Bound states of a waveguide junction with three leads

· ↑ ·
← A ·
· B C
· · ↓

The lettered columns are 2 and 1 wide, and the rows, from the top, 1 and 1 high. Each arrow continues its row or column to infinity. With hard walls, bound the eigenvalues λₙ of −∇² below the continuum.

Bounds are rounded outwards (lower ones down, upper ones up).

The leads are 1 and 2 wide, so the continuum's edge is π²/4 = 2.467401. Cutting off the leads and separating these pieces, with Neumann conditions on all sides that aren't entirely wall, can only lower any level that lies below the edge:

piece | size | hard on | levels/π²
AB | 2×2 | bottom | 0 + (1/4)² = 1/16; too high: (1/2)² + (1/4)² = 5/16
C | 1×1 | right, top | too high: (1/2)² + (1/2)² = 1/2

With one value below 1/4, at most one level lies there. Hard walls around AB give 1/2, too high to show binding.

Hersch's method gives each shared border its own number p, and adds p∫ψ² over that border to the energy on one side and −p∫ψ² on the other, which changes nothing in total. Each rectangle then separates into intervals with these Robin coefficients at their ends (∞ at walls, 0 at leads), and the lettered part's energy is at least the lowest rectangle's level. The table gives each interval's two coefficients and its ground state, with rounded constants and coordinates measured within the rectangle, and adds up the exact levels, each rounded down.

cell | x ends: ground state | y ends: ground state | level ≥
A | (0, ∞): cos(πx/4) | (1.02, 0): cos(0.867(1−y)) | 0.616 + 0.750 = 1.366
B | (∞, 1.34): sin(1.20x) | (∞, −1.02): sinh(0.245y) | 1.451 − 0.061 = 1.390
C | (−1.34, ∞): sinh(1.05(1−x)) | (0, ∞): cos(πy/2) | −1.093 + 2.467 = 1.374

The lowest is 1.366, which is below the edge and decides nothing.

Cut each lead off. A hard wall at the cut raises the levels. A Robin wall with the coefficient κ = √(t − ε), where t is that lead's threshold, can only lower any level that lies below the energy ε. With ε at the edge, finite elements (Lehmann–Goerisch from below, Ritz from above) bracket the count:

lead kept, in widths | Robin levels ≥ | hard levels ≤ | count | time
0 | 2.540 | 4.702 | 0 | 0.5 s
1/2 | 2.565 | 3.229 | 0 | 0.3 s
3/2 | 2.511 | 2.711 | 0 | 0.4 s

So no level lies below the edge.